Rotational levels of ²⁷Al²⁸Si up to J = 80

For the ⁴Σ⁻ state of ²⁷Al²⁸Si, with electron spin ignored, let ρ = r/(2.427 Å) > 0 be the scaled bond length and z = 1 − 1/ρ. At rotational quantum number J, in cm⁻¹,

H_J = 0.2084(−d²/dρ² + J(J + 1)/ρ²) + V, V = 175900z² − 187000z³ − 132000z⁴ − 204000z⁵ + 4500000z⁶.

The constant B = 0.2084 belongs to the reduced mass 13.735 u. V was fitted to CCSD(T)/def2-TZVPP energies from 2.15 to 2.90 Å (rms error 1 cm⁻¹ about its unrounded minimum) and made to keep a single well outside that range; the rounded numbers define H_J.

Bound the lowest eigenvalue E(J) for J ≤ 80, and the rotational constant B₀ = 0.2084⟨1/ρ²⟩ of the J = 0 state. All claims are about this model, not about experiment.

Bounds, including the coefficients of linear ones, the range of B₀'s percentage change and any figure marked "at least", are rounded outwards (lower ones down, upper ones up). Gaps and percentages come from the printed numbers.

By Sturm's theorem V ≥ 135570(z − 0.0003)² − 0.06 for all z < 1. The right side is Kratzer's potential, 135570/ρ² − 271058.7/ρ + 135488.6. Its 1/ρ² term joins the centrifugal one, leaving a Coulomb problem at any J. With g = 135570/0.2084 = 650527.831 and n = ½ + √(g + (J + ½)²),

E(J) ≥ 135570·0.9997²·(1 − g/n²) − 0.06.

At J = 0, n = 807.053210 and E ≥ 167.8; at J = 80, n = 811.060350 and E ≥ 1501.6. The curve 135000z², also under V and with its own g = 647792.706, gives a lower bound β on the next level when n is raised by 1.

Trial functions ρ^p exp(−bρ) have rational moments. For J = 0 take p = 917.8 and b = 916, so that (1835.6 − k)⟨zᵏ⁺¹⟩ = (3.6 − 2k)⟨zᵏ⟩ + k⟨zᵏ⁻¹⟩ and ⟨z⟩ = 0.00196, ⟨z²⟩ = 0.00054679, ⟨z³⟩ = 2.02×10⁻⁶, ⟨z⁴⟩ = 8.92×10⁻⁷, ⟨z⁵⟩ = 2.27×10⁻⁹ and ⟨z⁶⟩ = 2.43×10⁻⁹. The kinetic energy is 0.2084·916²/1834.6 = 95.312 and ⟨V⟩ = 96.180 − 0.378 − 0.118 − 0.0005 + 0.011. The sum ε, rounded up below, is an upper bound, and with the variance σ² Temple's lower bound is ε − σ²/(β − ε).

J | Kratzer's bound | p | b | ε | σ² | β | Temple's bound
0 | 167.8 | 917.8 | 916 | 191.01 | 34.3 | 501.8 | 190.89
20 | 255.0 | 917.26 | 915 | 278.20 | 34.3 | 588.8 | 278.08
40 | 507.9 | 915.6 | 912 | 530.97 | 34.5 | 840.8 | 530.85
60 | 924.4 | 912.8 | 907 | 947.87 | 34.7 | 1256 | 947.74
80 | 1501.6 | 908.8 | 900 | 1526.49 | 35.1 | 1831.4 | 1526.37

At J = 80 the gap between the bounds, relative to the rotational energy 1335, is 1.9% with Kratzer's curve (200 ms) and 0.0090% with Temple's (80 ms, given β). Mixing in the powers ρ^(p−2) to ρ^(p+2) gives [1526.456006, 1526.456054], or 3.6×10⁻⁶% (5 ms, given β, p and b), and with ρ^(p−4) to ρ^(p+4) the gap is 7.5×10⁻⁸% (6 ms). Those nine functions give 190.976988 ≤ E(0) ≤ 190.976989, 278.165720 ≤ E(20) ≤ 278.165721, 530.933302 ≤ E(40) ≤ 530.933303, 947.830584 ≤ E(60) ≤ 947.830585 and 1526.456046 ≤ E(80) ≤ 1526.456047.

H_J is linear in λ = J(J + 1), so E is a minimum of linear functions and concave in λ. It lies above the chord from λ = 0 to 6480, and below the line given by the J = 0 trial function, whose ⟨1/ρ²⟩ is 1832²/(1835.6·1834.6). For all 81 values of J at once,

190.976 + 0.206092λ ≤ E(J) ≤ 191.01 + 0.207697λ.

At J = 40 (λ = 1640) this reads 528.96688 ≤ E ≤ 531.63308. The chord loses 2.0 there, against 23 for Kratzer's curve.

B₀ is the slope at λ = 0, so it lies between the slopes of the chords on either side. The operator is just as well defined for the unphysical λ = ±¼. Thirteen functions give E ≥ 190.925064753 at λ = −¼, E ≤ 190.976988794 at 0 and E ≥ 191.028912801 at ¼, so 0.20769602 ≤ B₀ ≤ 0.20769617. Zero-point motion thus changes the rotational constant of ²⁷Al²⁸Si by −0.3379% to −0.3377%. Dunham's first-order estimate, with ω = 2√(0.2084·175900) and a₁ = −187000/175900 − 2, is B + 3B²(1 + a₁)/ω = 0.20769802, too high by at least 1.8×10⁻⁶.

Concavity also makes the rigid rotor E(0) + B₀λ an upper bound. Its certified excess, beside the usual centrifugal estimate (0.2084²/175900)λ², is:

J | excess | estimate
20 | [0.043595, 0.043661] | 0.0435540
40 | [0.66515, 0.66541] | 0.66408
60 | [3.31383, 3.31439] | 3.30744
80 | [10.3911, 10.3922] | 10.3676

At J = 80 the estimate is too low by at least 0.023.

Gaps and ratios use the printed bounds unless stated. Intermediate decimals and uncertified values are each rounded from full precision.